A trapped electron with 20 nuclei, in a field

An electron spin 1/2 has H = 300 Sᶻ + Σ A S·I (model values, MHz) with 6 × ³⁵Cl (I = 3/2, A = 30), 6 × ¹⁹F (I = 1/2, A = 12) and 8 × ³⁵Cl (I = 3/2, A = 1). Bound the lowest energy E at M = Sᶻ + Σ Iᶻ = −29/2, −1/2 and 15/2.

Bounds are rounded outwards (lower ones down, upper ones up), and the pieces' minima and the coefficients in Hψ/ψ are rounded down. Gains and percentages come from the printed bounds.

A star of bonds has no sign problem, so by Perron–Frobenius each group's total spin K is maximal in the lowest state, K = (9, 3, 12). Give each a piece A S·K + βSᶻ − μm, with m = Sᶻ + Kᶻ. These sum to H − μM if Σβ = 300 + 2μ, and then E ≥ μM + the sum of their minima. Their lower Breit–Rabi levels are −A/4 − μm − ½√(A²(K+½)² + 2Aβm + β²), or AK/2 ± β/2 − μm in the stretched states m = ±(K+½). With μ = 0, β = (215, 78, 7) gives E ≥ −250.965 − 58.965 − 9.819 = −319.749 at every M.

Barta's bound is E ≥ min Hψ/ψ for any ψ > 0, with the off-diagonal elements made negative. View a group as 2K qubits with n up, and take ψ = Π zⁿ. To the diagonal energy, flip-flops add −Σ|A|z(2K − n)/2 with the electron up, and −Σ|A|n/(2z) with it down.

M = −29/2. The basis state Sᶻ = −1/2, Kᶻ = (1, −3, −12) gives E ≤ −(300 + 30×1 − 12×3 − 1×12)/2 = −141. With μ = −9 the minima are:
  A = 30, β = 223, at m = 1/2: −7.5 + 4.5 − ½√(285² + 6690 + 223²) ≥ −188.503
  A = 12, β = 55, at m = −5/2: −3 − 22.5 − ½√(42² − 3300 + 55²) ≥ −44.794
  A = 1, β = 4, at m = −25/2 (stretched): 6 − 2 − 112.5 ≥ −108.500
So E ≥ −188.503 − 44.794 − 108.500 + 130.5 = −211.297. With z = (1, 0.25, 0.017), Hψ/ψ is at least:
  electron up, Σn = 9: −288.204 + 30n₁ + 7.5n₂ + 0.508n₃, least at (0, 0, 9): −283.632
  electron down, Σn = 10: 9 − 30n₁ − 30n₂ − 29.912n₃, least at (10, 0, 0): −291
So E ≥ −291 by Barta. Diagonalizing 105 states certifies [−207.046, −207.045], with ⟨Kᶻ⟩ ≈ (0.24, −2.43, −11.99).

M = −1/2. The basis state Sᶻ = −1/2, Kᶻ = (9, 3, −12) gives E ≤ −(300 + 30×9 + 12×3 − 1×12)/2 = −297. With μ = −3 the minima are:
  A = 30, β = 206, at m = 17/2: −7.5 + 25.5 − ½√(285² + 105060 + 206²) ≥ −221.124
  A = 12, β = 76.6, at m = 5/2: −3 + 7.5 − ½√(42² + 4596 + 76.6²) ≥ −50.790
  A = 1, β = 11.4, at m = −25/2 (stretched): 6 − 5.7 − 37.5 ≥ −37.200
So E ≥ −221.124 − 50.790 − 37.200 + 1.5 = −307.614. With z = (1.6, 1.6, 0.054), Hψ/ψ is at least:
  electron up, Σn = 23: −499.248 + 39n₁ + 15.6n₂ + 0.527n₃, least at (0, 0, 23): −487.127
  electron down, Σn = 24: 9 − 24.375n₁ − 9.75n₂ − 9.76n₃, least at (18, 0, 6): −488.31
So E ≥ −488.31 by Barta. Diagonalizing 265 states certifies [−304.2824, −304.2823], with ⟨Kᶻ⟩ ≈ (8.99, 3.00, −12.00).

M = 15/2. The basis state Sᶻ = −1/2, Kᶻ = (9, 3, −4) gives E ≤ −(300 + 30×9 + 12×3 − 1×4)/2 = −301. With μ = −0.53 the minima are:
  A = 30, β = 183, at m = 17/2: −7.5 + 4.505 − ½√(285² + 93330 + 183²) ≥ −231.055
  A = 12, β = 71, at m = 5/2: −3 + 1.325 − ½√(42² + 4260 + 71²) ≥ −54.271
  A = 1, β = 44.94, at m = −9/2: −0.25 − 2.385 − ½√(12.5² − 404.46 + 44.94²) ≥ −23.679
So E ≥ −231.055 − 54.271 − 23.679 − 3.975 = −312.98. With z = (1.96, 6.39, 87.7), Hψ/ψ is at least:
  electron up, Σn = 31: −1820.64 + 44.4n₁ + 44.34n₂ + 44.35n₃, least at (1, 6, 24): −445.8
  electron down, Σn = 32: 9 − 22.654n₁ − 6.939n₂ − 0.506n₃, least at (18, 6, 8): −444.454
So E ≥ −445.8 by Barta. Diagonalizing 203 states certifies [−308.2948, −308.2947], with ⟨Kᶻ⟩ ≈ (8.98, 3.00, −3.99).

Each bound's distance from the upper end of E's enclosure, relative to that end's gain below the basis state. The last two bounds optimize a log ψ that is quadratic in the n's:
M | gain | pieces | Barta | quadratic, lower | quadratic, upper
−29/2 | 66.045 | 6.4% | 127% | −207.108 (0.095%) | −207.044 (<0.01%)
−1/2 | 7.2823 | 46% | 2527% | −311.54 (99.7%) | −304.2822 (<0.01%)
15/2 | 7.2947 | 64% | 1885% | −316.52 (113%) | −308.2940 (<0.01%)